Lower bounds from smaller clusters, for charges (+3, +2, −2, −2) of masses (2, 2, 1, 1) in a plane

Four point charges move in a continuous plane, with H = Σ pᵢ²/2mᵢ + Σᵢ<ⱼ qᵢqⱼ/rᵢⱼ and ħ = 1. Particles 1 to 4 have charges +3, +2, −2, −2 and masses 2, 2, 1, 1. E is the bottom of the spectrum, at zero total momentum, with identical particles symmetric in space. Labels such as 13 name groups of particles. Bound E by splitting H.

Bounds are rounded outwards (lower ones down, upper ones up). Gaps, and percentages of them, come from the printed numbers.

If H is split into pieces, E is at least the sum of their ground energies. An attraction −g/r with kinetic energy νk²/2, where the momentum k is conjugate to the separation, has the ground energy −2g²/ν. An isolated pair has ν = 1/mᵢ + 1/mⱼ:
attracting pairs | g | ν | energy alone
13, 14 | 6 | 1.5 | −48
23, 24 | 4 | 1.5 | −64/3

Drop the repulsions (12, 34) and divide each particle's kinetic energy equally among its attractions. Rounded down, the pairs get ν₁₃ = ν₁₄ = ν₂₃ = ν₂₄ = 0.75, so E ≥ −2[2 × 36/0.75 + 2 × 16/0.75] ≥ −277.34. Better, particle 1 gives 0.5 to 13 and 0.5 to 14; 2 gives 0.5 to 23 and 0.5 to 24; 3 gives 0.65 to 13 and 0.35 to 23; 4 gives 0.65 to 14 and 0.35 to 24. Then ν₁₃ = ν₁₄ = 0.9; ν₂₃ = ν₂₄ = 0.6, and E ≥ −2[2 × 36/0.9 + 2 × 16/0.6] ≥ −266.67.

At zero total momentum p₁ can be eliminated, and any combination Σcₙpₙ with cⱼ − cᵢ = 1 (and c₁ = 0) is conjugate to the separation of i and j. A semidefinite program picks
k₁₃ = 0.43p₂ + p₃ + 0.25p₄, ν₁₃ = 1.213
k₁₄ = 0.43p₂ + 0.25p₃ + p₄, ν₁₄ = 1.213
k₂₃ = −0.55p₂ + 0.45p₃ − 0.14p₄, ν₂₃ = 0.909
k₂₄ = −0.55p₂ − 0.14p₃ + 0.45p₄, ν₂₄ = 0.909
To three decimals, Σνk² is 0.999p₂² + 1.491p₃² + 1.491p₄² + 0.994p₂·p₃ + 0.994p₂·p₄ + 0.984p₃·p₄, and twice the kinetic energy is p₂² + 1.5p₃² + 1.5p₄² + p₂·p₃ + p₂·p₄ + p₃·p₄. Unrounded, the latter minus the former is positive semidefinite. So E ≥ −2[2 × 36/1.213 + 2 × 16/0.909] ≥ −189.13.

A triple can also keep part of a repulsion. Each takes a positive part of the kinetic form, which fixes its three ν (rounded here, with their shares of the isolated values; the rest of each is spent in triples that lack that pair). Its energy is at least inf (hφ)/φ for its Hamiltonian h and any φ > 0 (Barta). Here log φ is a polynomial of 255 terms in compactified distances, and Bernstein expansions verify the infimum. With optimized shares:
134: potential −3.48/r₁₃ − 3.48/r₁₄ + 4/r₃₄, with ν₁₃ = 0.7853 (52%), ν₁₄ = 0.7853 (52%), ν₃₄ = 0.3604 (18%). Its pair 13 alone would have −30.84, and the triple is above −33.330.
123 (and likewise 124): potential −2.52/r₁₃ − 4/r₂₃ + 3/r₁₂, with ν₁₃ = 0.6902 (46%), ν₂₃ = 1.2881 (86%), ν₁₂ = 0.2378 (24%). Its pair 23 alone would have −24.84, and the triple is above −28.343, by a smaller φ of 107 terms.
No attraction goes to 234. So E ≥ −33.330 − 2 × 28.343 ≥ −90.02.

From above, 200 correlated Gaussians give E ≤ −78.13, in ball arithmetic. Relative to that energy:
pieces | E ≥ | gap | seconds
pairs, equal shares | −277.34 | 255% | –
pairs, tuned shares | −266.67 | 241% | –
pairs, mixed momenta | −189.13 | 142% | 0.02
triples | −90.02 | 15% | 130
Thus −90.02 ≤ E ≤ −78.13, from the row for triples. Triples close 89% of the gap that pairs leave.

The rest is uncertified. The triples' own trial energies add up to −87.51, so up to about 21% of their gap comes from bounding them, and the rest from the splitting. With the repulsions dropped, the best triples would give about −180. In the Gaussian state the repulsion is 31.3 (12) and 26.0 (34), or 52% of the pairs' gap of 111.00. Each triple's mean in that state exceeds its bound. The last column is the loss, relative to |E|, of the best splitting without that triple and its copies.
triple | mean | excess, over all copies | loss without it
134 | −28.679 | 4.651 | 23%
123 (×2) | −24.730 | 7.226 | 66%

The relaxations' optimal ⟨1/r⟩, beside the Gaussian state's:
pairs | coupling | pairs' optimum | triples' optimum | Gaussians
12 | +6 | dropped | 5.2 | 5.21
13, 14 | −6 | 19.8 | 12 | 12.5
23, 24 | −4 | 17.6 | 9.8 | 7.97
34 | +4 | dropped | 4.8 | 6.50